Moment hierarchy for the spin-5/2 Heisenberg model on a bond-depleted triangular lattice, J = (0.6, 1, 1, 0.2)

Spins 5/2 sit on an infinite triangular lattice with 1/3 of its bonds removed. Its 2D cell has four sites (A1, A2, B1, B2), and A2(−1,0) is A2 shifted by (−1,0) cells. Each cell's eight bonds form four symmetry classes:
class 1, J₁ = 0.6: A1–A2, A1–A2(−1,0) (making chains)
class 2, J₂ = 1: A1–B2, A2–B1(1,0) (making dimers)
class 3, J₃ = 1: A1–B1, A2–B2 (making dimers)
class 4, J₄ = 0.2: A1–B1(0,1), A2–B2(0,−1) (making dimers)
H = Σ J Sᵢ·Sⱼ counts each bond once, with ħ = 1. Bound the ground-state energy per site, e.

Bounds and proved ranges are rounded outwards (lower ends down, upper ends up), and a tiny safety margin can shift even round values. Gaps and percentages come from the printed numbers.

Let c₁, c₂, c₃, c₄ be the means of ⟨S·S⟩ over each class. Then e = 0.3 c₁ + 0.5 c₂ + 0.5 c₃ + 0.1 c₄. Adding angular momenta shows c₂ + c₃ ≥ −15 on a two-arm star (A1, B1, B2), c₂ + c₃ + c₄ ≥ −85/4 on a three-arm star (A1, B1, B2, B1(0,1)) and c₁ + c₂ + c₃ ≥ −51/4 on a triangle (A1, A2, B2). Multiplying by 0.1, 0.1 and 0.3 and summing gives e ≥ −7.4500.

Any state bounds e from above. These repeat a unit along the given cell vectors, perhaps with commuting or disjoint gates on top, so that interval arithmetic can evaluate them on the infinite lattice.
optimized unit | repeated by | e ≤
16 unentangled spins | (1,0) (0,4) | −5.0654
four spins with 8 commuting gates exp(−iθSᶻSᶻ), one a bond, in local axes | (1,0) (0,1) | −5.7119
two 6-site clusters | (3,0) (0,1) | −5.8042
four 6-site clusters joined by four 2-site gates | (3,0) (0,2) | −5.9507

The matrix ⟨P†Q⟩ over any list of operators is positive semidefinite in every state. A ground state averaged over symmetries keeps its energy, so entries can be equated under translations and 2 point operations, and many vanish or coincide by spin symmetries and time reversal. Optimizing over the remaining entries, or moments, is a semidefinite program, whose dual certificate is verified in interval arithmetic. Lists are centred on A1 and B1, with 1 included, and reach is the sum of an operator's sites' distances from the centre, in bonds. For example, with A1, A2, B2 as sites 0 to 2, the matrix's real part, summed over components, includes
P \ Q | S₀ | S₁ | S₂ | iS₀×S₁ | iS₀×S₂
S₀ | 35/4 | c₁ | c₂ | −c₁ | −c₂
S₁ | c₁ | 35/4 | c₃ | c₁ | 0
S₂ | c₂ | c₃ | 35/4 | 0 | c₂
iS₀×S₁ | −c₁ | c₁ | 0 | 1225/16 − c₁ − ⟨(S₀·S₁)²⟩ | (35/4)c₃ − Re⟨(S₀·S₁)(S₀·S₂)⟩
iS₀×S₂ | −c₂ | 0 | c₂ | (35/4)c₃ − Re⟨(S₀·S₁)(S₀·S₂)⟩ | 1225/16 − c₂ − ⟨(S₀·S₂)²⟩

rung | operators added (how many at each centre) | moments | e ≥ | relative gap to −5.9507 | uncertified c₁, c₂, c₃, c₄ | seconds
1 | Sᵢ to reach 1 (6+4) | 14 | −7.1459 | 20% | 3.40, −7.29, −7.29, −8.75 | <0.1
2 | Sᵢ to reach 2 (16+14) | 50 | −7.1459 | 20% | 3.40, −7.29, −7.29, −8.75 | <0.1
3 | Sᵢ·Sⱼ on bonds to reach 4 (23+20) | 191 | −7.1459 | 20% | 3.40, −7.29, −7.29, −8.75 | <0.1
4 | Sᵢ×Sⱼ on bonds to reach 3 (17+14) | 365 | −6.2185 | 4.5% | 2.01, −6.27, −6.32, −5.25 | 0.1
5 | rank-2 SᵢSⱼ on bonds to reach 3 (17+14) | 365 | −6.2185 | 4.5% | 2.01, −6.27, −6.32, −5.25 | 0.2
6 | products of spins two steps apart to reach 2 (54+36) | 1172 | −6.1869 | 4.0% | 2.19, −6.32, −6.35, −5.12 | 1
7 | three-spin products to reach 2 (40+12) | 1312 | −6.1266 | 3.0% | 2.85, −6.45, −6.49, −5.16 | 2
8 | Sᵢ to reach 4 (53+49); Sᵢ·Sⱼ on bonds to reach 5 (43+36); Sᵢ×Sⱼ on bonds to reach 4 (23+20); rank-2 SᵢSⱼ on bonds to reach 4 (23+20); three-spin products to reach 3 (80+52) | 4398 | −6.1033 | 2.6% | 3.02, −6.49, −6.52, −5.05 | 26
Rank 2 is the symmetric traceless part of the tensor product, and pairs two steps apart get all three products. Three-spin products live on connected triples, as Sᵢ(Sⱼ·Sₖ) and Sᵢ·(Sⱼ×Sₖ). The levels of a two-arm star require c₃ + c₄ ≥ −15, but rungs 1, 2 and 3 have −16.04, −16.04 and −16.04. Rung 4 has −11.57.

Starting from rung 7's −6.1266, each group of operators is either dropped or extended by one shell, and the extensions' gains were used to choose rung 8:
operators | e ≥ if dropped | next reach (how many) | moments | e ≥ if extended
Sᵢ | −6.1935 | 3 (32+28) | 1645 | −6.1195
Sᵢ·Sⱼ on bonds | −6.1472 | 5 (43+36) | 1686 | −6.1258
Sᵢ×Sⱼ on bonds | −6.1837 | 4 (23+20) | 1548 | −6.1254
rank-2 SᵢSⱼ on bonds | −6.1266 | 4 (23+20) | 1548 | −6.1266
products of spins two steps apart | −6.1563 | 3 (96+66) | 2030 | −6.1212
three-spin products | −6.1869 | 3 (80+52) | 2227 | −6.1133
Dropping Sᵢ costs most, 0.0669 or 38% of that rung's gap. Of the extensions that were run, that of three-spin products gains most, 0.0133 or 7.6% of that rung's gap.

Rung 8 raises the −7.4500 worked out above to −6.1033, with a separate certificate that isn't printed. So −6.1033 ≤ e ≤ −5.9507, which is 0.8853 to 1.0379 below the unentangled state's −5.0654. Minimizing and maximizing a mean under rung 7 and e ≤ −5.9507 bounds it too.
symmetry-averaged mean | rung 8, uncertified | best trial state | proved range
c₁ | 3.023 | 5.200 | −0.914 to 5.921
c₂ | −6.489 | −7.086 | −7.860 to −4.254
c₃ | −6.522 | −7.088 | not run
c₄ | −5.048 | −4.236 | −6.828 to −2.228
S·S on A1–B2(−1,0) (2 steps) | −3.242 | not run | −5.971 to 2.736
S·S on A1–A1(1,0) (2 steps) | 3.059 | not run | −5.182 to 5.954
S·S on A1–B1(−1,0) (3 steps) | −2.779 | not run | ≥ −6.477
S·S on A1–B1(1,1) (3 steps) | −3.852 | not run | not run
S·S on A1–B2(−2,0) (4 steps) | −2.600 | not run | not run

At other values of the spin S, rung 7 and a state with commuting gates, its repeating unit and angles chosen afresh for each row, give these bounds, beside the rung's uncertified means, all divided by S²:
S | e/S² ≥ | e/S² ≤ | relative gap | c₁ | c₂ | c₃ | c₄ | S·S on A1–B2(−1,0)
1/2 | −1.6481 | −1.4999 | 9.9% | 0.63 | −1.77 | −1.77 | −0.66 | −0.53
1 | −1.2535 | −1.1000 | 14% | 0.41 | −1.31 | −1.32 | −0.59 | −0.27
3/2 | −1.0993 | −0.9936 | 11% | 0.44 | −1.16 | −1.17 | −0.71 | −0.37
2 | −1.0243 | −0.9430 | 8.6% | 0.45 | −1.08 | −1.09 | −0.78 | −0.46
3 | −0.9516 | −0.8949 | 6.3% | 0.45 | −1.00 | −1.00 | −0.86 | −0.58